Closed-walk bounds for the Γ-matrix Kitaev model on a modulated diamond lattice, K = (3, 2, 3, 1)

Spins 3/2, each with five anticommuting Hermitian matrices Γ that square to 1, sit on an infinite diamond lattice with a periodic pattern of couplings. Its 3D cell has eight sites (A1 to A4, B1 to B4), and B4(0,0,−1) is B4 shifted by (0,0,−1) cells. Each cell's 16 bonds form four classes of equivalent bonds:
class 1, K₁ = 3: A1–A2, A3–A4 (making dimers)
class 2, K₂ = 2: A1–B1, A2–B4(0,0,−1), A3–B2, A4–B3(0,−1,1) (making dimers)
class 3, K₃ = 3: B1–B4, B2–B3(0,−1,0) (making dimers)
class 4, K₄ = 1: A1–B2, A1–B2(1,0,0), A2–B3, A2–B3(1,0,0), A3–B1(0,−1,0), A3–B1(−1,−1,0), A4–B4, A4–B4(−1,0,0) (making chains)
At these couplings classes 1 and 3 are also equivalent to each other, but only symmetries that keep each class are used.
A site uses a different Γ for each of its bonds in H = Σ K ΓᵢΓⱼ. Bound the ground-state energy per site, e, without assuming a flux sector.

Bounds are rounded outwards (lower ones down, upper ones up), and any percentage after “over” down. Gaps come from the printed bounds.

Kitaev's mapping turns H into free Majorana fermions with conserved bond signs uᵢⱼ = −uⱼᵢ = ±1. For the best signs, e = −⟨|ε|⟩/2, averaged over the eigenvalues ε of Mᵢⱼ = iKuᵢⱼ. Row sums show |ε| ≤ 7. The moments μₙ = ⟨εⁿ⟩ count closed walks, and odd loops cancel against their reverses. Let w₁, w₂, w₃, w₄ be the mean product of iu around these loops, from −1 (π flux) to 1:
w₁: A1–B1–B4–A4–A3–B2, eight hexagons a cell
w₂: A3–A4–B4–A4(1,0,0)–A3(1,0,0)–B1(0,−1,0), two hexagons a cell
w₃: A1–B2–B3(0,−1,0)–A2(0,−1,0)–B3(1,−1,0)–B2(1,0,0), two hexagons a cell
w₄: A1–B2–A3–B1(0,−1,0)–A3(1,0,0)–B2(1,0,0), four hexagons a cell
With ΣK² = 15 at A1 and 15 at B1,
  μ₂ = 15
  μ₄ = 351
  μ₆ = 9555 + 432w₁ + 27w₂ + 27w₃ + 24w₄
  μ₈ = 280959 + 35712w₁ + 2448w₂ + 2448w₃ + 2496w₄ + 1728v
where −1 ≤ v ≤ 1 averages the 24 further loops a cell that 8 steps can trace.

Cauchy–Schwarz gives e ≥ −√μ₂/2 ≥ −1.9365. An even polynomial that touches t = |ε| from above at 3 and 6 uses more:
  32076 + 6075t² − 108t⁴ + t⁶ − 26244t = (t − 3)²(t − 6)²(99 + 18t + t²) ≥ 0.
Averaging gives 26244⟨|ε|⟩ ≤ 94848 + 432w₁ + 27w₂ + 27w₃ + 24w₄, which is at most 95358, at w₁ = 1, w₂ = 1, w₃ = 1 and w₄ = 1. So e ≥ −15893/8748 > −1.8168.

For a trial sector, take u = 1 along each bond as listed, but −1 on A1–B2(1,0,0), A2–B3, A3–B1(0,−1,0) and A4–B4(−1,0,0), repeated in every cell. Then w₁ = 1, w₂ = 1, w₃ = 1 and w₄ = 1, and this sector has μ₄ = 351 and μ₆ = 10065. Hölder's inequality gives e ≤ −√(μ₂³/μ₄)/2 ≤ −1.5504, and polynomials under |ε| of degree 8, 12 and 32 give −1.6955, −1.7380 and −1.7713. An uncertified band sum is −1.7753.

Any even polynomial above |ε| on [0, 7] bounds e from below once every loop is given its worst flux. A linear program picks one of each degree, and Sturm's theorem checks it. The last two columns describe the uncertified optimum, and like the gap they use the loop relations.
degree | loop types | e ≥ | with loop relations | relative gap to −1.7713 | touches at t | w₁, w₂, w₃, w₄
2 | 0 | −1.9365 | −1.9365 | 9.3% | 3.9 | –
4 | 0 | −1.8592 | −1.8592 | 5.0% | 3.4, 7.0 | –
6 | 4 | −1.8126 | −1.8126 | 2.3% | 2.7, 5.6 | 1, 1, 1, 1
8 | 8 | −1.8023 | −1.7994 | 1.6% | 2.3, 5.1, 7.0 | 1, 1, 1, 1
10 | 39 | −1.7929 | −1.7898 | 1.0% | 2.0, 4.4, 6.3 | 1, 1, 1, 1
12 | 152 | −1.7917 | −1.7858 | 0.82% | 1.8, 4.1, 5.8, 7.0 | 1, 1, 1, 1
The 3754 loop relations at degree 12 are among the linear inequalities that follow when two loops' signs fix that of a third.

The best lower bound is the table's entry for degree 12 with loop relations, from a separate polynomial that isn't printed. So −1.7858 ≤ e ≤ −1.7713. At degree 12 with the loop relations, w₁ ≤ −0.09 would force e ≥ −1.7712, so over 45% of those hexagons have zero flux. The 0.0145 between the bounds is too wide for this energy argument to fix the sign of w₁, w₂ or w₃. Only w₁, w₂ and w₃ were tested in this way.